A particle in a polyiamond of nine triangles

·· ▲A ▼B ▲C ·· ··
▲D ▼E ▲F ▼G ▲H ▼I

These equilateral triangles of side 1 are joined along their common edges. Bound the lowest eigenvalue λ₁ of the continuum −∇² with hard walls. Then enclose the next levels.

Bounds are rounded outwards (lower ones down, upper ones up), and the tabulated levels μ are rounded down. Gaps and ratios come from the printed bounds.

The area is 9√3/4, so Faber–Krahn gives λ₁ ≥ 4.662. Along the three lattice directions, chord lengths ℓ are at most (3, 2, 2) in E, F and G; (2, 2, 2) in A, B and C; (3, 2, 1) in D and H. Each chord costs at least π²/ℓ², |∇ψ|² is 2/3 of the three squared derivatives' sum, and no triangle, listed or not, has a smaller Σ1/ℓ² than the first, so λ₁ ≥ (2π²/3)(1/9 + 1/4 + 1/4) ≥ 4.020.

Crouzeix–Raviart functions are linear on each triangle and match only at edge midpoints. Their lowest level μ obeys μu = 16u − 4s, where s sums u over the other edges of an edge's two triangles. By Collatz–Wielandt, the largest s/u for any positive u on the 9 inner edges bounds μ from below:

edge | u | s | s/u ≤
AB | 28 | 44 + 29 = 73 | 2.608
AE | 44 | 28 + 36 + 51 = 115 | 2.614
BC | 29 | 28 + 49 = 77 | 2.656
CG | 49 | 29 + 55 + 46 = 130 | 2.654
DE | 36 | 44 + 51 = 95 | 2.639
EF | 51 | 44 + 36 + 55 = 135 | 2.648
FG | 55 | 49 + 51 + 46 = 146 | 2.655
GH | 46 | 49 + 55 + 18 = 122 | 2.653
HI | 18 | 46 | 2.556

So μ ≥ 16 − 4×77/29 = 156/29, from BC. Liu's bound 1/λ₁ ≤ 1/μ + (0.1893h)² allows for what such functions miss on triangles of side h. With h = 1 it gives λ₁ ≥ 4.509. From above, take a continuous piecewise linear ψ with these values on the lattice with h = 1/2, where dots lie on the wall:

         ·   ·   ·
       ·  11  11   ·
     ·  13  19  13   ·   ·   ·
   ·   7  13  13   7   2   ·
 ·   ·   ·   ·   ·   ·   ·

With Σψ² = 1381 and Σψψ′ = 2698 over neighbouring pairs, λ₁ ≤ 32(4143 − 2698)/(4143 + 2698) ≤ 6.760. On finer meshes, the same two methods give:

h | edges | μ | lower | upper | gap/upper | time
1/2 | 45 | 5.9102 | 5.613 | 6.755 | 17% | 8 ms
1/4 | 198 | 6.065 | 5.983 | 6.294 | 4.9% | 10 ms
1/8 | 828 | 6.111 | 6.090 | 6.174 | 1.4% | 20 ms
1/16 | 3384 | 6.1244 | 6.119 | 6.142 | 0.37% | 0.1 s (also bounding λ₂ to λ₉)

The finest mesh also proves λ₂ ≥ ρ = 12.8. For a normalized trial state u of energy Λ < ρ and a field σ with div σ = −Λu, let η² = ∫|σ − ∇u|². Lehmann–Goerisch gives 1/λ₁ ≤ 1/Λ + ρη²/(Λ²(ρ − Λ)).

degree | triangles | η² | lower | upper Λ | gap/upper | time
2 | 36 | 0.027 | 6.102 | 6.1541 | 0.85% | 8 ms
4 | 36 | 0.0020 | 6.1274 | 6.1313 | 0.064% | 9 ms
2 | 64, graded | 0.0121 | 6.118 | 6.1421 | 0.39% | 8 ms
4 | 92, graded | 1.41×10⁻⁵ | 6.129941 | 6.129969 | 0.00046% | 10 ms

With λ₆ ≥ 28.8 and five trial states of degree 4, the matrix form of the same bound gives:

level | Liu, h = 1/16 | lower | upper | upper over λ₁'s
2 | 12.80 | 12.8558 | 12.8561 | 2.10
3 | 15.89 | 15.9536 | 15.9539 | 2.60
4 | 20.27 | 20.3760 | 20.3769 | 3.32
5 | 25.14 | 25.2838 | 25.2869 | 4.13